The magnetization curve of a spin-(½, 1, ½) Heisenberg strip with three sites, one square and one pendant spin per cell

Each cell n ∈ ℤ has spins aₙ, bₙ and cₙ of lengths ½, 1 and ½ (ħ = 1), and

H = H₀ − h Sᶻ_total, with H₀ = Σₙ [aₙ·bₙ + aₙ·bₙ₊₁ + bₙ·aₙ₊₁ + bₙ·cₙ].

Bound M, the ground state's Sᶻ per cell, for h ≥ 0.

Bounds on energies, M and h are rounded outwards (lower ones down, upper ones up). Widths come from the printed bounds.

Let e(h) be the ground-state energy per cell. At h = 3.2, the translates of

K = 0.4 a₁·b₁ + 0.6 a₂·b₂ + a₁·b₂ + b₁·a₂ + b₁·c₁ − 1.7 aᶻ₁ − 1.5 aᶻ₂ − 1.8 bᶻ₁ − 1.4 bᶻ₂ − 3.2 cᶻ₁

add up to H. The lowest sectors of K begin at −4.233 for total Sᶻ = ½ (18 states), −5.260 for 3/2 (12), −5.220 for 5/2 (5) and −4.4 for 7/2 (1). So e(3.2) ≥ −5.260.

Below, L ≤ e comes in the same way from clusters of up to ten spins, with optimized weights. These are separate certificates, which are not printed, and L(3.2) = −5.063 improves on the bound from K. A matrix-product state with ⟨H₀⟩ ≤ ε and magnetization m (both rounded safely) gives e ≤ U = ε − hm, rounded up. Reversing all spins shows that M ≥ 0 for h > 0. A ground state at h is a trial state at h′, so (h′ − h)M ≤ U(h) − L(h′), and the best h′ on each side gives the last column. A cluster certificate proves M = 2 for h > 4.733.

h | ε | m | U | L | proved M
0 | −2.7106 | 0 | −2.7106 | −2.807 | within ±0.24
0.4 | −2.6804 | 0.1018 | −2.7211 | −2.829 | 0 to 0.44
0.8 | −2.5599 | 0.3004 | −2.8002 | −2.899 | 0 to 0.68
1.2 | −2.3134 | 0.5452 | −2.9676 | −3.072 | 0.17 to 0.93
1.6 | −1.923 | 0.824 | −3.2414 | −3.35 | 0.42 to 1.10
2 | −1.6167 | 1 | −3.6167 | −3.705 | 0.68 to 1.21
2.4 | −1.4088 | 1.0915 | −4.0284 | −4.116 | 0.84 to 1.30
2.8 | −1.0922 | 1.2133 | −4.4894 | −4.578 | 0.98 to 1.43
3.2 | −0.7139 | 1.3393 | −4.9996 | −5.063 | 1.10 to 1.53
3.6 | −0.261 | 1.4724 | −5.5616 | −5.629 | 1.24 to 1.64
4 | 0.2643 | 1.6106 | −6.1781 | −6.217 | 1.39 to 1.78
4.4 | 0.8904 | 1.7595 | −6.8514 | −6.893 | 1.58 to 1.88
4.8 | 2 | 2 | −7.6 | −7.6 | 2

The trial magnetization rises at every step of this grid until it saturates.

At h = 2.4, the rows 1.6 and 3.2 give (−3.35 + 4.0284)/0.8 ≤ M ≤ (−4.0284 + 5.063)/0.8. That interval depends on the cluster (a run of sites in the order a₁, b₁, c₁, a₂, …) as follows.

best of up to three clusters of each length, by the sum of both L | L(1.6) | L(3.2) | M(2.4) | width, as a part of saturation | time
a₁…b₂ | −3.693 | −5.26 | 0.41 to 1.54 | 57% | 0.04 s
a₁…c₂ | −3.656 | −5.256 | 0.46 to 1.54 | 54% | 0.05 s
b₁…b₃ | −3.417 | −5.175 | 0.76 to 1.44 | 34% | 0.2 s
a₁…b₃ | −3.367 | −5.111 | 0.82 to 1.36 | 27% | 0.5 s
a₁…c₃ | −3.356 | −5.109 | 0.84 to 1.36 | 26% | 0.8 s
first table (up to 10 spins) | −3.35 | −5.063 | 0.84 to 1.30 | 23% | 2 s

The rounded table can't prove an exactly flat plateau, but it limits how wide one can be. A state of magnetization M has ⟨H₀⟩ ≥ L + hM for every row of the first table. To be a ground state it must lie at or below every trial energy, which is possible only between the fields listed here for chosen values of M.

M | ⟨H₀⟩ ≥ | lowest h | highest h
0 | −2.807 | 0 | (−2.5599 + 2.807)/0.3004 ≤ 0.83
1 | −1.705 | (−1.705 + 2.3134)/(1 − 0.5452) ≥ 1.33 | (−1.0922 + 1.705)/(1.2133 − 1) ≤ 2.88